Density-matrix bounds for trans-azomethane (CH₃NNCH₃) as the C1–N1 bond stretches, (8e, 8o)

The model geometry is C2h, with these bond lengths in Å: C1–N1, C2–N2 1.43; N1–N2 1.24; C1–H1, C1–H3, C2–H5, C2–H6 1.09; C1–H2, C2–H4 1.09. Angles: N2–N1–C1 115°, H2–C1–N1 113°, H1–C1–N1 108°. Dihedrals: H1–C1–N1–N2 122°, C2–N2–N1–C1 180°, N2–N1–C1–H2 0°. From there C1–N1 is set to r = 1.2, 1.43, 1.7, 2.1, 2.4, 2.9 and 3.6 Å, the pieces moving rigidly. At each point H is the Coulomb Hamiltonian of 8 electrons in the 8 natural orbitals of a ¹A′ CASSCF/6-31G solution, with 12 inner orbitals (10 a′, 2 a″) kept full. This finite model is defined by its integrals in double precision, and its lower bounds say nothing about the continuum.

Orbitals at 1.43 Å (Cs labels; main atomic weights):
1 (a′): σ(C2–H4); C2 2p 34%, H4 1s 28%, C2 2s 14%
2 (a′): σ(C1–N1); N1 2p 38%, C1 2p 25%, C2 2p 12%
3 (a′): σ(C2–N2); N2 2p 36%, C2 2p 33%, N1 2p 9%
4 (a″): π(N1–N2); N 2p 98%
5 (a″): π*(N1–N2); N 2p 97%
6 (a′): σ*(C2–N2); C2 2p 32%, N2 2p 27%, C2 2s 20%
7 (a′): σ*(C1–N1); C1 2p 40%, N1 2p 29%
8 (a′): σ*(C2–H4); H4 1s 48%, C2 2p 40%

E(r) is H's lowest singlet eigenvalue, in millihartree (mEh) from −187.965 hartree. The correlation energy will mean its depth below the restricted Hartree–Fock solution of H that is reached from Φ, the closed-shell determinant of these orbitals with most weight in that state. How do the lower bounds hold up along this path, and do MP2 or coupled cluster fall below them?

Energy bounds are rounded outwards (lower ones down, upper ones up), and MP2, CCSD and CCSD(T) energies towards E. The bounds' gaps, and the percentages that follow, come from the printed numbers.

⟨H⟩ is linear in the one- and two-electron density matrices (the moments), so its minimum under conditions that every state obeys is a lower bound, here certified in interval arithmetic. The minimizing moments are called the optimum. With annihilators a, occupations n = a†a and their total N, ⟨B†B⟩ ≥ 0 for any linear combination B of monomials aa (D), a†a† (Q) or a†a (G). For aaa (T1) or a†aa (T2), the three-electron terms cancel in ⟨B†B + BB†⟩ ≥ 0. The moments are spin-invariant, and obey the sum rules ⟨X(N − 8)⟩ = ⟨XS_z⟩ = 0 for X = 1 or a†a.

Full CI gives the trial state Ψ (¹A′), which is numerically exact, so the gaps below are the lower bounds' own slack.
r | natural occupations | weight of Φ | correlation energy | E ≤
1.2 Å | 1.99 1.98 1.98 1.90 0.10 0.02 0.02 0.01 | 0.92 | 98.1 | −28.089
1.43 Å | 1.98 1.98 1.98 1.90 0.11 0.02 0.02 0.02 | 0.92 | 108 | −107.532
1.7 Å | 1.98 1.98 1.95 1.89 0.11 0.05 0.02 0.02 | 0.90 | 121 | −97.660
2.1 Å | 1.98 1.98 1.89 1.82 0.19 0.11 0.02 0.02 | 0.84 | 150 | −56.091
2.4 Å | 1.98 1.97 1.89 1.63 0.37 0.11 0.02 0.02 | 0.75 | 181 | −36.718
2.9 Å | 1.98 1.97 1.89 1.34 0.66 0.11 0.02 0.02 | 0.62 | 234 | −24.965
3.6 Å | 1.98 1.97 1.89 1.12 0.88 0.11 0.02 0.02 | 0.51 | 287 | −22.289

Lower bounds, with each gap as a share of the correlation energy:
r | DQ | DQG | DQG+T1 | DQG+T1+T2
1.2 Å | −273 (250%) | −34.36 (6.4%) | −29.412 (1.3%) | −28.218 (0.13%)
1.43 Å | −733 (579%) | −115.55 (7.4%) | −109.350 (1.7%) | −107.731 (0.18%)
1.7 Å | −978 (728%) | −107.93 (8.5%) | −100.31 (2.2%) | −98.016 (0.29%)
2.1 Å | −1067 (674%) | −69.13 (8.7%) | −60.01 (2.6%) | −56.730 (0.43%)
2.4 Å | −1064 (568%) | −51.02 (7.9%) | −41.12 (2.4%) | −37.483 (0.42%)
2.9 Å | −1046 (436%) | −39.82 (6.3%) | −29.44 (1.9%) | −25.757 (0.34%)
3.6 Å | −1038 (354%) | −37.02 (5.1%) | −26.51 (1.5%) | −23.063 (0.27%)
mean seconds | 0.4 | 0.7 | 1.4 | 10

Next is the DQG optimum, uncertified. An eigenvalue is the least value of a condition's mean square over B with coefficients of norm 1 (– if above −10⁻⁵).
r | DQG gap | largest difference from Ψ's occupations | T1 eigenvalue | T2 eigenvalue | gap closed by T1
1.2 Å | 6.271 | 0.0044 | −0.0044 | −0.0069 | 79%
1.43 Å | 8.018 | 0.0056 | −0.0059 | −0.0086 | 77%
1.7 Å | 10.27 | 0.0071 | −0.0083 | −0.012 | 74%
2.1 Å | 13.039 | 0.0098 | −0.014 | −0.020 | 70%
2.4 Å | 14.302 | 0.013 | −0.017 | −0.026 | 69%
2.9 Å | 14.855 | 0.014 | −0.019 | −0.030 | 70%
3.6 Å | 14.731 | 0.014 | −0.020 | −0.031 | 71%

At 1.43 Å, Ψ has the leading weights |22220000⟩ 0.918, |22202000⟩ 0.048, |20220020⟩ 0.0042 (digits are occupations of that point's natural orbitals, in order). The DQG optimum violates T1, for example on orbitals 3 [σ(C2–N2)], 4 [π(N1–N2)], 5 [π*(N1–N2)] and 6 [σ*(C2–N2)]. Take B₁ = a₆↑a₄↓a₄↑ and B₂ = a₅↑a₄↑a₃↓ (braces are anticommutators).
rounded mean of | Ψ | DQG
{B₁†, B₁} = n₄↑n₄↓n₆↑ + (1−n₄↑)(1−n₄↓)(1−n₆↑) = 1 − n₄↑ − n₄↓ − n₆↑ + n₄↑n₄↓ + n₄↑n₆↑ + n₄↓n₆↑ | 0.0584 | 0.0568
{B₂†, B₂} = n₃↓n₄↑n₅↑ + (1−n₃↓)(1−n₄↑)(1−n₅↑) | 0.0010 | −0.0002
{B₁†, B₂} = −[n₄↑ + (1−n₄↑)]a†₄↓a†₆↑a₅↑a₃↓ = −a†₄↓a†₆↑a₅↑a₃↓ | −0.0046 | −0.0087
The last column's −0.0002 for B₂ is already impossible, and the cross term makes it worse. For B = B₁ + 4B₂, ⟨B†B + BB†⟩ = 0.0568 − 16×0.0002 − 8×0.0087 = −0.0160, against 0.0376 in Ψ. Alone, this 2×2 block gives E ≥ −115.49, closing 0.7% of the gap.

That optimum also violates T2, for example on orbitals 2 [σ(C1–N1)], 4 [π(N1–N2)], 5 [π*(N1–N2)] and 7 [σ*(C1–N1)]. Take B₁ = a†₇↓a₅↑a₂↓ and B₂ = a†₇↓a₇↑a₄↓.
rounded mean of | Ψ | DQG
{B₁†, B₁} = n₂↓n₅↑(1−n₇↓) + (1−n₂↓)(1−n₅↑)n₇↓ = n₇↓ + n₂↓n₅↑ − n₂↓n₇↓ − n₅↑n₇↓ | 0.0567 | 0.0562
{B₂†, B₂} = n₄↓n₇↑(1−n₇↓) + (1−n₄↓)(1−n₇↑)n₇↓ | 0.0011 | −0.0002
{B₁†, B₂} = [(1−n₇↓) + n₇↓]a†₂↓a†₅↑a₇↑a₄↓ = a†₂↓a†₅↑a₇↑a₄↓ | −0.0046 | −0.0080
The last column's −0.0002 for B₂ is already impossible, and the cross term makes it worse. For B = B₁ + 5B₂, ⟨B†B + BB†⟩ = 0.0562 − 25×0.0002 − 10×0.0080 = −0.0288, against 0.0382 in Ψ. Alone, this 2×2 block gives E ≥ −115.51, closing 0.5% of the gap.

At 2.9 Å, where the DQG gap is largest in mEh, Ψ has the leading weights |22220000⟩ 0.616, |22202000⟩ 0.302, |22020200⟩ 0.032. The DQG optimum violates T2, for example on orbitals 3 [π(N1–N2)], 4 [σ(C1–N1)], 5 [σ*(C1–N1)] and 6 [π*(N1–N2)]. Take B₁ = a†₆↓a₅↓a₅↑ and B₂ = a†₃↑a₅↑a₄↑.
rounded mean of | Ψ | DQG
{B₁†, B₁} = n₅↑n₅↓(1−n₆↓) + (1−n₅↑)(1−n₅↓)n₆↓ = n₆↓ + n₅↑n₅↓ − n₅↑n₆↓ − n₅↓n₆↓ | 0.342 | 0.345
{B₂†, B₂} = (1−n₃↑)n₄↑n₅↑ + n₃↑(1−n₄↑)(1−n₅↑) | 0.006 | 0.000
{B₁†, B₂} = −[n₅↑ + (1−n₅↑)]a†₃↑a†₅↓a₆↓a₄↑ = −a†₃↑a†₅↓a₆↓a₄↑ | 0.033 | 0.055
In the last column B₂ has a mean square of about zero, which by Cauchy–Schwarz leaves no room for such a cross term. For B = B₁ − 4B₂, ⟨B†B + BB†⟩ = 0.345 + 16×0.000 − 8×0.055 = −0.095, against 0.174 in Ψ. Alone, this 2×2 block gives E ≥ −39.44, closing 2.6% of the gap.

That optimum also violates T1, for example on orbitals 3 [π(N1–N2)], 4 [σ(C1–N1)], 5 [σ*(C1–N1)] and 6 [π*(N1–N2)]. Take B₁ = a₆↓a₆↑a₄↑ and B₂ = a₆↑a₅↓a₃↑.
rounded mean of | Ψ | DQG
{B₁†, B₁} = n₄↑n₆↑n₆↓ + (1−n₄↑)(1−n₆↑)(1−n₆↓) = 1 − n₄↑ − n₆↑ − n₆↓ + n₄↑n₆↑ + n₄↑n₆↓ + n₆↑n₆↓ | 0.342 | 0.337
{B₂†, B₂} = n₃↑n₅↓n₆↑ + (1−n₃↑)(1−n₅↓)(1−n₆↑) | 0.004 | 0.000
{B₁†, B₂} = −[n₆↑ + (1−n₆↑)]a†₄↑a†₆↓a₅↓a₃↑ = −a†₄↑a†₆↓a₅↓a₃↑ | 0.033 | 0.055
In the last column B₂ has a mean square of about zero, which by Cauchy–Schwarz leaves no room for such a cross term. For B = B₁ − 4B₂, ⟨B†B + BB†⟩ = 0.337 + 16×0.000 − 8×0.055 = −0.103, against 0.142 in Ψ. Alone, this 2×2 block gives E ≥ −39.54, closing 1.9% of the gap.

At 3.6 Å, Ψ has the leading weights |22220000⟩ 0.515, |22202000⟩ 0.403, |22020200⟩ 0.027. The DQG optimum violates T2, for example on orbitals 3 [π(N1–N2)], 4 [σ(C1–N1)], 5 [σ*(C1–N1)] and 6 [π*(N1–N2)]. Take B₁ = a†₆↓a₅↓a₅↑ and B₂ = a†₃↑a₅↑a₄↑.
rounded mean of | Ψ | DQG
{B₁†, B₁} = n₅↑n₅↓(1−n₆↓) + (1−n₅↑)(1−n₅↓)n₆↓ = n₆↓ + n₅↑n₅↓ − n₅↑n₆↓ − n₅↓n₆↓ | 0.440 | 0.444
{B₂†, B₂} = (1−n₃↑)n₄↑n₅↑ + n₃↑(1−n₄↑)(1−n₅↑) | 0.007 | −0.001
{B₁†, B₂} = −[n₅↑ + (1−n₅↑)]a†₃↑a†₅↓a₆↓a₄↑ = −a†₃↑a†₅↓a₆↓a₄↑ | −0.038 | −0.063
The last column's −0.001 for B₂ is already impossible, and the cross term makes it worse. For B = B₁ + 5B₂, ⟨B†B + BB†⟩ = 0.444 − 25×0.001 − 10×0.063 = −0.211, against 0.235 in Ψ. Alone, this 2×2 block, the better of two tried, gives E ≥ −36.64, closing 2.6% of the gap.

MP2, CCSD (iterated from the CISD amplitudes) and CCSD(T) are floating-point values for the same H, on the restricted Hartree–Fock solution that Φ relaxes to. A value below a lower bound is marked with the first rung that shows it. Unmarked values lie above E.
r | HOMO–LUMO gap (hartree) | MP2 | CCSD | CCSD(T)
1.2 Å | 0.70 | 3.6 | −27.87 | −27.977
1.43 Å | 0.70 | −72.7 | −107.24 | −107.383
1.7 Å | 0.71 | −57.9 | −97.20 | −97.43
2.1 Å | 0.53 | −2.3 | −55.00 | −55.72
2.4 Å | 0.39 | 32.9 | −34.75 | −36.49
2.9 Å | 0.27 | 64.8 | −21.6 | −25.97 < DQG+T1+T2
3.6 Å | 0.18 | 62.6 | −18.0 | −25.7 < DQG+T1+T2
CCSD(T) is below this H's exact energy at 2.9 Å and 3.6 Å, at 3.6 Å by at least −23.063 − (−25.7) = 2.637 mEh (0.92% of the correlation energy).

One point's lower bound and another's upper bound enclose E(3.6 Å) − E(1.43 Å), which the trial energies put at 85.243.
conditions | at least | at most | width over that
DQG | −37.02 − (−107.532) = 70.512 | −22.289 − (−115.55) = 93.261 | 27%
DQG+T1 | −26.51 − (−107.532) = 81.022 | −22.289 − (−109.350) = 87.061 | 7.1%
DQG+T1+T2 | −23.063 − (−107.532) = 84.469 | −22.289 − (−107.731) = 85.442 | 1.1%
DQG+T1 proves that 1.43 Å is the lowest of these points in this orbital space, whereas DQG cannot rule out 1.7 Å.